Free energy of the lattice gas with at most two particles to a bond on the triangular lattice

The infinite triangular lattice has a site at each integer (x,y). Bonds join sites that differ by (1,0), (0,1) or (1,−1). Each site holds n = 0 to 2 particles, and cᵢⱼ is 1 if nᵢ + nⱼ > 2 and otherwise 0. The Boltzmann weight has a factor (1 − cᵢⱼ) for each bond and (1/2)^nᵢ for each site. Z sums these weights on a box of N sites with free boundaries. Bound p = lim (ln Z)/N, which is −βf per site.

Bounds are rounded outwards (lower ones down, upper ones up). Gaps and percentages come from the printed numbers, unless stated otherwise.

Give the states 0, 1, 2 independent probabilities (2/3, 1/3, 0) on every site, which breaks no exclusion. By Gibbs–Bogoliubov, p is at least any state's entropy plus its mean log weight, here 0.6365 + (1/3) ln(1/2), so p ≥ 0.4054.

Order the sites by y, then x, and write the weight as a product of one factor W per site, which depends on that site and on a few earlier ones, its shield. Summing over the last site turns its W into a number R(shield), and so on backwards, so each site multiplies Z by between min R and max R. Moving a positive factor from some sites in one W to their translates in another leaves p unchanged, and can make R more even. Site 0 is the origin, and its shield is the first k of 1, 2, … = (−1,0), (1,−1), (0,−1), (2,−1), (3,−1), (−2,0), (4,−1), (−3,0), (5,−1), (−4,0). States that break an exclusion within the shield cannot occur, and are left out.

With nothing moved, only the sites that interact with site 0 matter.
With the exclusion already obeyed on 1–3 and 2–3, W = (1 − c₀₁)(1 − c₀₂)(1 − c₀₃) · (1/2)^n₀, so R(000) = 1 + 1/2 + 1/4 = 7/4, R(002) = R(020) = R(120) = R(200) = R(210) = R(220) = 1, and otherwise R = 3/2.
Hence 1 ≤ e^p ≤ 7/4, and 0.000 ≤ p ≤ 0.560.

At k = 3, move factors from 1 to 0; 2 to 0; 3 to 0 and 1,3 to 0,2.
With the exclusion already obeyed on 1–3 and 2–3, W = (1 − c₀₁)(1 − c₀₂)(1 − c₀₃) · (1/2)^n₀ · (15/16)^(−n₀n₂ + 3n₀² + n₁n₃ − n₁² − n₂² − n₃²), so R(000) = 1.527, R(001) = R(100) = R(101) = 1.506, R(002) = R(020) = R(200) = 1.295, R(010) = 1.535, R(011) = R(110) = R(111) = 1.638, R(120) = R(210) = 1.381, R(220) = 1.676.
Hence, rounding outwards, 1.294 ≤ e^p ≤ 1.676, and 0.257 ≤ p ≤ 0.517.

At k = 4, move factors from 1 to 0; 2 to 0; 3 to 0 and 1,2 to 0,4.
With the exclusion already obeyed on 1–3, 2–3 and 2–4, W = (1 − c₀₁)(1 − c₀₂)(1 − c₀₃) · (1/2)^n₀ · (10/11)^(−n₀n₄ + 3n₀² + n₁n₂ − n₁² − n₂² − n₃²) · (7/8)^(c₀₄ − c₁₂). The 31 sums run from R(0000) = 1 + 0.3757 + 0.0797 ≈ 1.455 to R(0111) = 1.210 + 0.500 = 1.710.
Hence, rounding outwards, 1.455 ≤ e^p ≤ 1.710, and 0.375 ≤ p ≤ 0.537.

Next, arbitrary moved factors are optimized for each side separately, the lower one by a local search. The upper bound is then the Markov entropy decomposition, which replaces the entropy per site by that of a site given its shield. Gaps are relative to Δ ≈ 0.420, the midpoint of the best bounds.
k | shield states | p ≥ | p ≤ | gap/Δ | time
3 | 14 | 0.417 | 0.438 | 5.0% | 0.1 s
4 | 31 | 0.41987 | 0.42085 | 0.23% | 0.2 s
5 | 70 | 0.42006 | 0.42082 | 0.18% | 0.2 s
6 | 157 | 0.42038 | 0.42058 | 0.048% | 0.3 s
7 | 353 | 0.42041 | 0.42058 | 0.040% | 0.4 s
8 | 793 | 0.4204441 | 0.4204542 | 0.0024% | 0.9 s
9 | 1,782 | 0.4204457 | 0.4204521 | 0.0015% | 3 s
10 | 4,004 | 0.4204484 | 0.4204499 | 0.00036% | 24 s

Adding (2,−1) at k = 4 divides the gap by 21, while adding (4,−1) at k = 7 removes 15% of it. The Bethe approximation, 0.42099, lies 0.13% of Δ above the best upper bound. At k = 7, the upper bound is 0.560 with nothing moved, 0.4506 with one-site factors, 0.42224 with pairs, 0.42061 with triples and 0.42058 with four-site factors, as with all factors. Leaving one site that doesn't interact with site 0 out of the k = 7 shield raises the unrounded upper bound by these shares of Δ: (2,−1) 4.0%, (3,−1) 0.016%, (−2,0) 0.056%, (4,−1) under 0.001%.

The local distribution that attains the k = 10 upper bound has, uncertified, ⟨nᵢ⟩ = 0.330, against 0.333 in the product state. With the weight (1/2)^(nᵢ) changed to w^(nᵢ), w = 250/501 gives p ≤ 0.4197919 and w = 501/1000 gives p ≤ 0.4211088. As p is convex in ln w, with slope ⟨nᵢ⟩, chords to p ≥ 0.4204484 prove 0.3285 ≤ ⟨nᵢ⟩ ≤ 0.3306, averaged over sites. For the entropy s = p − ⟨nᵢ⟩ ln(1/2) that means 0.6481 ≤ s ≤ 0.6497, out of ln 3 = 1.099.